A particle in a polyomino of 13 squares with one partition

A B C D ·
E F G H ·
I J K L M

A to M are unit squares. A wall of zero thickness stands between K and L. Bound the lowest eigenvalue λ of the continuum −∇² in the lettered region, with ψ = 0 on its walls. Which shared edges matter most to the lower bound?

Bounds are rounded outwards (lower ones down, upper ones up). Gaps and losses come from the printed bounds.

Enlarging the region lowers λ, so the enclosing 5×3 box gives λ ≥ π²(1/25 + 1/9) ≥ 1.491. Rounding it into a disc of the same area 13 also lowers it (Faber–Krahn), so λ ≥ 2.4048²π/13 ≥ 1.397. Along a wall-to-wall chord of length ℓ, the kinetic energy is at least π²/ℓ² per unit probability. Summed over the axis-parallel chords through a point, 1/ℓ² is 1/16 + 1/9 = 25/144 in A, B, C, D, E, F, G and H; 1/9 + 1/9 = 2/9 in I, J and K; 1/9 + 1/4 = 13/36 in L; 1/4 + 1 = 5/4 in M. So λ ≥ 25π²/144 ≥ 1.713.

The inscribed 3×3 rectangle ABCEFGIJK gives λ ≤ 2π²/9 ≤ 2.194. A better trial state mixes the normalized ground states of two rectangles, each extended by zero: u₁ on ABCEFGIJK (3×3, level 2.194) and u₂ on ABCDEFGH (4×2, level 3.085). Where they overlap, (∫uᵢuⱼ, ∫∇uᵢ·∇uⱼ) is (0.722, 1.24) for u₁u₂. These are rounded to the safe side, and ψ = 10u₁ + 3u₂ has ∫ψ² ≥ 152.32 and ∫|∇ψ|² ≤ 321.565, so λ ≤ 2.112.

Hersch's method gives each shared edge its own number p, and adds p∫ψ² over that edge to the energy on one side and −p∫ψ² on the other, which changes nothing in total. Each square then separates into intervals with these Robin coefficients at their ends (∞ at walls), and λ is at least the lowest square's level. The table gives each interval's two coefficients and its ground state, with rounded constants and coordinates measured within the square, and adds up the exact levels, each rounded down.

square | x ends: ground state | y ends: ground state | level ≥
A | (∞, −0.73): sin(0.876x) | (−0.6, ∞): sin(1.05(1−y)) | 0.767 + 1.108 = 1.875
B | (0.73, 0.08): cos(0.823x − 0.73) | (−0.57, ∞): sin(1.09(1−y)) | 0.676 + 1.184 = 1.860
C | (−0.08, 0.84): cos(0.741x + 0.11) | (−0.52, ∞): sin(1.14(1−y)) | 0.548 + 1.309 = 1.857
D | (−0.84, ∞): sin(0.682(1−x)) | (−0.48, ∞): sin(1.19(1−y)) | 0.464 + 1.407 = 1.871
E | (∞, −0.73): sin(0.876x) | (0.61, 0.6): cos(1.05y − 0.53) | 0.767 + 1.097 = 1.864
F | (0.73, 0.17): cos(0.882x − 0.69) | (0.62, 0.57): cos(1.04y − 0.54) | 0.777 + 1.080 = 1.857
G | (−0.17, 0.98): cos(0.709x + 0.24) | (1.06, 0.52): cos(1.16y − 0.74) | 0.502 + 1.347 = 1.849
H | (−0.98, ∞): sin(0.244(1−x)) | (2.09, 0.48): sin(1.34y + 0.57) | 0.059 + 1.803 = 1.862
I | (∞, −0.72): sin(0.891x) | (∞, −0.61): sin(1.04y) | 0.794 + 1.082 = 1.876
J | (0.72, 0.2): cos(0.896x − 0.68) | (∞, −0.62): sin(1.03y) | 0.803 + 1.057 = 1.860
K | (−0.2, ∞): sin(1.43(1−x)) | (∞, −1.06): sinh(0.427y) | 2.050 − 0.183 = 1.867
L | (∞, 2.85): sin(2.43x) | (∞, −2.09): sinh(2.02y) | 5.927 − 4.070 = 1.857
M | (−2.85, ∞): sinh(2.83(1−x)) | (∞, ∞): sin(πy) | −8.011 + 9.869 = 1.858

Hence λ ≥ 1.849, set by G. Subdividing tightens this. Each row below uses the optimal p on its grid for the lower bound, and Rayleigh–Ritz with piecewise biquadratic functions for the upper one. Graded parts grow as 1:3:5:… from both ends.

parts per side | numbers p | functions | lower | upper | gap/upper | time
1 | 17 | 35 | 1.859 | 1.947 | 4.5% | 10 ms
2 equal | 86 | 173 | 1.884 | 1.934 | 2.6% | 20 ms
4 equal | 380 | 761 | 1.901 | 1.929 | 1.5% | 40 ms
8 equal | 1592 | 3185 | 1.911 | 1.926 | 0.78% | 0.3 s
8 graded | 1592 | 3185 | 1.9175 | 1.9236 | 0.32% | 0.1 s
16 graded | 6512 | 13025 | 1.9210 | 1.9230 | 0.10% | 0.7 s

The certificate's 1.849 closes 65% of the gap between the chords' 1.713 and the upper bound 1.9230.

The undivided squares give 1.859 with optimal p. Here one edge at a time is held at p = 0, a plain Neumann cut, and the others are re-optimized.

edge | size of its best p | λ ≥ | loss
G–K | 1.07 | 1.660 | 0.199
G–H | 0.98 | 1.707 | 0.152
E–F | 0.73 | 1.720 | 0.139
F–J | 0.62 | 1.737 | 0.122
B–F | 0.57 | 1.748 | 0.111
C–G | 0.52 | 1.775 | 0.084
H–L | 2.09 | 1.787 | 0.072
C–D | 0.84 | 1.820 | 0.039
A–B | 0.73 | 1.821 | 0.038
I–J | 0.73 | 1.823 | 0.036
E–I | 0.61 | 1.834 | 0.025
A–E | 0.60 | 1.835 | 0.024
F–G | 0.17 | 1.841 | 0.018
L–M | 2.85 | 1.842 | 0.017

No other edge costs more than the last row. The largest p, 2.85 at L–M, isn't the most needed: its two squares hold <0.1% of the best trial state, and those of G–K hold 24%.